The saturation field of a Heisenberg magnet on an infinite chain with third-neighbour bonds

Site i has spin sᵢ and spin vector Sᵢ (ħ = 1). H is the sum of h over all shifts of the site numbers. When −BΣᵢ Sᵢᶻ is added, the fully polarized state is a ground state exactly when B ≥ B*. Enclose B* for
  (a) h = S₁·S₂ + S₁·S₄, with all spins 1
  (b) h = S₁·S₂ + S₁·S₄, with all spins 3/2
  (c) h = 3S₁·S₂ + S₁·S₄, with all spins 1
  (d) h = S₁·S₂ + S₁·S₄, with all spins 5/2

(a) Put nᵢ = sᵢ − Sᵢᶻ ≥ 0 and let J be the couplings. Counted from the polarized state, the energy is Σ Jnᵢnⱼ + Σ (B − Σⱼ Jsⱼ)nᵢ plus the transverse exchange. With |A|² = A†A, that exchange is the cross part of W/2, where
  W = |S₁⁺ + S₂⁺|² + |S₁⁺ + S₄⁺|² + translates.
The rest of W is Σ κᵢSᵢ⁻Sᵢ⁺, and Sᵢ⁻Sᵢ⁺ = nᵢ(2sᵢ + 1 − nᵢ) ≤ 2sᵢnᵢ. Both W and Σ Jnᵢnⱼ are nonnegative and can be dropped. So no number of flips lowers the energy once B ≥ Σⱼ Jsⱼ + κᵢsᵢ at every site:
site | Σⱼ Jsⱼ | κᵢ | field
1 | 4 | 1 + 1 + 1 + 1 = 4 | 8
So B* ≤ 8.

One magnon, made by Σ uᵢSᵢ⁻, lowers the energy if B < Σ Jsᵢsⱼ(uᵢ − uⱼ)²/Σ sᵢuᵢ². With u = (1), changing sign from cell to cell,
  B* ≥ [2·2²]/[1²] = 8. The bounds meet, so B* = 8.

(b) Now
  W = |S₁⁺ + S₂⁺|² + |S₁⁺ + S₄⁺|² + translates.
It is enough that B reach these fields:
site | Σⱼ Jsⱼ | κᵢ | field
1 | 6 | 1 + 1 + 1 + 1 = 4 | 12
So B* ≤ 12.

With u = (1), changing sign from cell to cell,
  B* ≥ [(9/2)·2²]/[(3/2)·1²] = 12. The bounds meet, so B* = 12.

(c) Now
  W = 3|S₁⁺ + S₂⁺|² + |S₁⁺ + S₄⁺|² + translates.
It is enough that B reach these fields:
site | Σⱼ Jsⱼ | κᵢ | field
1 | 8 | 3 + 3 + 1 + 1 = 8 | 16
So B* ≤ 16.

With u = (1), changing sign from cell to cell,
  B* ≥ [4·2²]/[1²] = 16. The bounds meet, so B* = 16.

(d) Now
  W = |S₁⁺ + S₂⁺|² + |S₁⁺ + S₄⁺|² + translates.
It is enough that B reach these fields:
site | Σⱼ Jsⱼ | κᵢ | field
1 | 10 | 1 + 1 + 1 + 1 = 4 | 20
So B* ≤ 20.

With u = (1), changing sign from cell to cell,
  B* ≥ [(25/2)·2²]/[(5/2)·1²] = 20. The bounds meet, so B* = 20.